When does a Dirac level dive? Critical couplings of the softened Coulomb field 1/(0.3 + √(r² + 0.09))

In the continuum in three dimensions (ħ = c = 1, unit mass), the radial Dirac equations are G′ + κG/r = (1 + E − V)F and F′ − κF/r = (1 − E + V)G. Here V = −ζf, with f = 1/(0.3 + √(r² + 0.09)). For κ = −1, 1 and −2, bound the ζ at which the lowest level reaches the lower continuum, E = −1. Errors are relative to that ζ.

Bounds are rounded outwards (lower ones down, upper ones up). Errors come from the printed numbers.

At E = −1, eliminating F leaves the form ∫[(G′ + κG/r)²/(ζf) + (2 − ζf)G²] dr, which is positive until the level dives. Completing the square with any y(r) gives ζ ≥ inf L, where L = (2 + y′ − 2κy/r)/((1 + y²)f). Setting the form to zero for a trial G, with averages in G², gives ζ ≤ (1 + √(1 + PK))/P, with P = ⟨f⟩ and K = ⟨(G′/G + κ/r)²/f⟩. From a simple start, and with coefficients from convex optimization, each step adds the term that does best and can be rounded and proved in interval arithmetic, with near ties going to the shorter formula. A few of the others, picked by rank, are compared with it, using unrounded and uncertified optima. The tables give L at a few radii, the lower bound's error, and the time to round and prove it. Errors are measured from the middle of a validated node count's interval.

Take κ = −1.
1. With y = 0.6, L = (2 + 1.2/r)/(1.36f) ≥ 2.84, tightest at r ≈ 0.55.
2. Adding ln(1 + 2r) removes 97% of the error. That gain would be 99% as large with e^(−r) and 51% with r e^(−r). The constant drops out. With y = 0.73 ln(1 + 2r), y′ + 2y/r = 1.46(ln(1 + 2r)/r + 1/(1 + 2r)) and L ≥ 3.341, tightest at r ≈ 0.58.
3. Adding r/(0.04 + r²) removes 82% of the error. That gain would be 85% as large with r e^(−5r) and 12% with r e^(−10r). With y = 0.7347 ln(1 + 2r) − 0.0069r/(0.04 + r²), y′ + 2y/r = 1.4694(ln(1 + 2r)/r + 1/(1 + 2r)) − 0.1725(3 + 25r²)/(1 + 25r²)² and L ≥ 3.3548, tightest at r ≈ 0.32 and 1.2.
4. Adding r/(4 + r²) removes 61% of the error. That gain would be 42% as large with r e^(−10r) and 7.4% with r e^(−r). With y = 0.77 ln(1 + 2r) − 0.00808r/(0.04 + r²) − 0.185r/(4 + r²), y′ + 2y/r = 1.54(ln(1 + 2r)/r + 1/(1 + 2r)) − 0.202(3 + 25r²)/(1 + 25r²)² − 0.185(12 + r²)/(4 + r²)² and L ≥ 3.3567, tightest at r ≈ 0.14, 0.53 and 0.98.
A node count gives 3.35789 < ζ < 3.35790.
step | L(0.1) | L(0.34) | L(0.65) | L(1.2) | L(2) | error | time
1 | 6.34 | 3.06 | 2.87 | 3.39 | 4.44 | 15% | 10 ms
2 | 3.559 | 3.358 | 3.342 | 3.349 | 3.382 | 0.50% | 40 ms
3 | 3.3682 | 3.3549 | 3.3579 | 3.3551 | 3.3761 | 0.092% | 90 ms
4 | 3.3613 | 3.3579 | 3.3568 | 3.3570 | 3.3665 | 0.036% | 0.2 s
G = r e^(−1.9r) has P ≈ 0.962343 and K = ⟨1.9²/f⟩ ≈ 4.19220, so ζ ≤ 3.371 (0.39%).

Take κ = 1.
1. With y = −0.6, L = (2 + 1.2/r)/(1.36f) ≥ 2.84, tightest at r ≈ 0.55.
2. Adding 1/√r removes 95% of the error. That gain would be 96% as large with 1/(0.2 + r). With y = 1.3 − 1.446/√r, y′ − 2y/r = −2.6/r + 3.615/r^(3/2) and L ≥ 3.964, tightest at r ≈ 0.35 and 1.1.
3. Adding 1/(0.2 + r) removes 68% of the error. That gain would be 92% as large with r/(0.04 + r²). With y = 2.3 − 3.74/√r + 1.567/(0.2 + r), y′ − 2y/r = −4.6/r + 9.35/r^(3/2) − 7.835(2 + 15r)/(r(1 + 5r)²) and L ≥ 4.006, tightest at r ≈ 0.49 and 1.6.
A node count gives 4.02531 < ζ < 4.02532.
step | L(0.1) | L(0.34) | L(0.66) | L(1.2) | L(2) | error | time
1 | 6.34 | 3.06 | 2.88 | 3.39 | 4.44 | 29% | 10 ms
2 | 4.753 | 3.965 | 4.001 | 3.969 | 4.265 | 1.5% | 90 ms
3 | 4.097 | 4.024 | 4.017 | 4.018 | 4.030 | 0.48% | 0.2 s
G = r² e^(−2.5r) has P ≈ 0.809774 and K = ⟨(3/r − 2.5)²/f⟩ ≈ 5.11536, so ζ ≤ 4.0353 (0.25%). G = r^(7/2) e^(−8.1√r) has P ≈ 0.804705 and K = ⟨(4.5/r − 4.05/√r)²/f⟩ ≈ 5.00085, so ζ ≤ 4.0282 (0.072%).

Take κ = −2.
1. With y = 0.7, L = (2 + 2.8/r)/(1.49f) ≥ 4.26, tightest at r ≈ 0.78.
2. Adding ln(1 + 2r) removes 99% of the error. That gain would be 98% as large with r/(2 + r). With y = 0.007 + 0.6826 ln(1 + 2r), y′ + 4y/r = 0.028/r + 1.3652(2 ln(1 + 2r)/r + 1/(1 + 2r)) and L ≥ 4.6809, tightest at r ≈ 0.56 and 1.6.
3. Adding r/(0.04 + r²) removes 42% of the error. That gain would be 89% as large with r e^(−10r). With y = 0.05 + 0.656 ln(1 + 2r) − 0.0166r/(0.04 + r²), y′ + 4y/r = 0.2/r + 1.312(2 ln(1 + 2r)/r + 1/(1 + 2r)) − 2.075(1 + 15r²)/(1 + 25r²)² and L ≥ 4.6835, tightest at r ≈ 0.43 and 1.3.
A node count gives 4.68703 < ζ < 4.68704.
step | L(0.2) | L(0.51) | L(0.86) | L(1.4) | L(2) | error | time
1 | 7.09 | 4.48 | 4.27 | 4.65 | 5.30 | 9.1% | 10 ms
2 | 4.822 | 4.6815 | 4.6848 | 4.6816 | 4.6861 | 0.13% | 60 ms
3 | 4.7204 | 4.6840 | 4.6855 | 4.6841 | 4.6998 | 0.075% | 0.1 s
G = r² e^(−2.5r) has P ≈ 0.809774 and K = ⟨2.5²/f⟩ ≈ 8.45487, so ζ ≤ 4.6942 (0.15%). G = r⁴ e^(−9.3√r) has P ≈ 0.820739 and K = ⟨(2/r − 4.65/√r)²/f⟩ ≈ 8.67039, so ζ ≤ 4.6896 (0.055%).

The local and trial bounds alone prove that κ = −1 dives before κ = 1, and prove that κ = 1 dives before κ = −2.